Closed-walk bounds for the Γ-matrix Kitaev model on the trillium lattice

Eight-level systems, each with seven anticommuting Hermitian matrices Γ that square to 1, sit on the infinite trillium lattice (a chiral cubic net with three triangles at each site). Its 3D cell has four sites (A1 to A4), and A2(0,0,−1) is A2 shifted by (0,0,−1) cells. Each cell's twelve bonds are equivalent, with K = 1: A1–A2, A1–A2(0,0,−1), A1–A3, A1–A3(0,1,0), A1–A4, A1–A4(1,0,0), A2–A3, A2–A3(1,0,0), A2–A4(1,0,1), A2–A4(1,−1,1), A3–A4(0,−1,0), A3–A4(0,−1,1).
A site uses a different Γ for each of its bonds in H = Σ K ΓᵢΓⱼ. Bound the ground-state energy per site, e, without assuming a flux sector.

Bounds are rounded outwards (lower ones down, upper ones up), and any percentage after “over” down. Gaps come from the printed bounds.

Kitaev's mapping turns H into free Majorana fermions with conserved bond signs uᵢⱼ = −uⱼᵢ = ±1. For the best signs, e = −⟨|ε|⟩/2, averaged over the eigenvalues ε of Mᵢⱼ = iKuᵢⱼ. Row sums show |ε| ≤ 6. The moments μₙ = ⟨εⁿ⟩ count closed walks, and odd loops cancel against their reverses. Let w₁, w₂, w₃ be the mean product of iu around these loops, from −1 (π flux) to 1:
w₁: A1–A2–A1(0,0,1)–A4(0,0,1)–A3(0,1,0)–A4, 24 hexagons a cell
w₂: A1–A2–A1(0,0,1)–A4(0,0,1)–A2(−1,0,0)–A3, 24 hexagons a cell
w₃: A1–A2–A3–A4(0,−1,0)–A2(−1,0,−1)–A4, twelve hexagons a cell
With ΣK² = 6 at A1,
  μ₂ = 6
  μ₄ = 66
  μ₆ = 870 + 72w₁ + 72w₂ + 36w₃
  μ₈ = 12546 + 2784w₁ + 2784w₂ + 1392w₃ + 1152v
where −1 ≤ v ≤ 1 averages the 288 further loops a cell that 8 steps can trace.

Cauchy–Schwarz gives e ≥ −√μ₂/2 ≥ −1.2248. An even polynomial that touches t = |ε| from above at 2 and 4 uses more:
  2816 + 1200t² − 48t⁴ + t⁶ − 3456t = (t − 2)²(t − 4)²(44 + 12t + t²) ≥ 0.
Averaging gives 3456⟨|ε|⟩ ≤ 7718 + 72w₁ + 72w₂ + 36w₃, which is at most 7898, at w₁ = 1, w₂ = 1 and w₃ = 1. So e ≥ −3949/3456 > −1.1427.

For a trial sector, take u = 1 along each bond as listed, but −1 on A1–A3, A1–A4(1,0,0), A2–A3(1,0,0) and A2–A4(1,0,1), repeated in every cell. Then w₁ = 1, w₂ = 1/3 and w₃ = 1/3, and this sector has μ₄ = 66 and μ₆ = 978. Hölder's inequality gives e ≤ −√(μ₂³/μ₄)/2 ≤ −0.9045, and polynomials under |ε| of degree 8 and 32 give −1.0238 and −1.0865. An uncertified band sum is −1.0916.

Any even polynomial above |ε| on [0, 6] bounds e from below once every loop is given its worst flux. A linear program picks one of each degree, and Sturm's theorem checks it. The last two columns describe the uncertified optimum, and like the gap they use the loop relations.
degree | loop types | e ≥ | with loop relations | relative gap to −1.0865 | touches at t | w₁, w₂, w₃
2 | 0 | −1.2248 | −1.2248 | 13% | 2.4 | –
4 | 0 | −1.1788 | −1.1788 | 8.5% | 2.2, 6.0 | –
6 | 3 | −1.1412 | −1.1300 | 4.0% | 1.8, 4.0 | 1, 0.33, 0.33
8 | 18 | −1.1412 | −1.1233 | 3.4% | 1.7, 3.8, 6.0 | 1, 0.33, 0.33
10 | 221 | −1.1412 | −1.1148 | 2.6% | 1.5, 3.5, 4.7 | 0.5, 0.33, 0.5
Two loops of type 2 merge into one of type 2, whose sign is minus their product. That relation requires 3w₂ ≤ 1. Without the relations, the optimum at degree 6 has w₂ = 1, which makes the left side 3.

The best lower bound is the table's entry for degree 10 with loop relations, from a separate polynomial that isn't printed. So −1.1148 ≤ e ≤ −1.0865. At degree 10 with the loop relations, w₁ ≤ −0.66 would force e ≥ −1.0858, so over 17% of those hexagons have zero flux; and w₂ ≤ −0.75 would force e ≥ −1.0862, so over 12% of those hexagons have zero flux. The 0.0283 between the bounds is too wide for this energy argument to fix the sign of w₁, w₂ or w₃.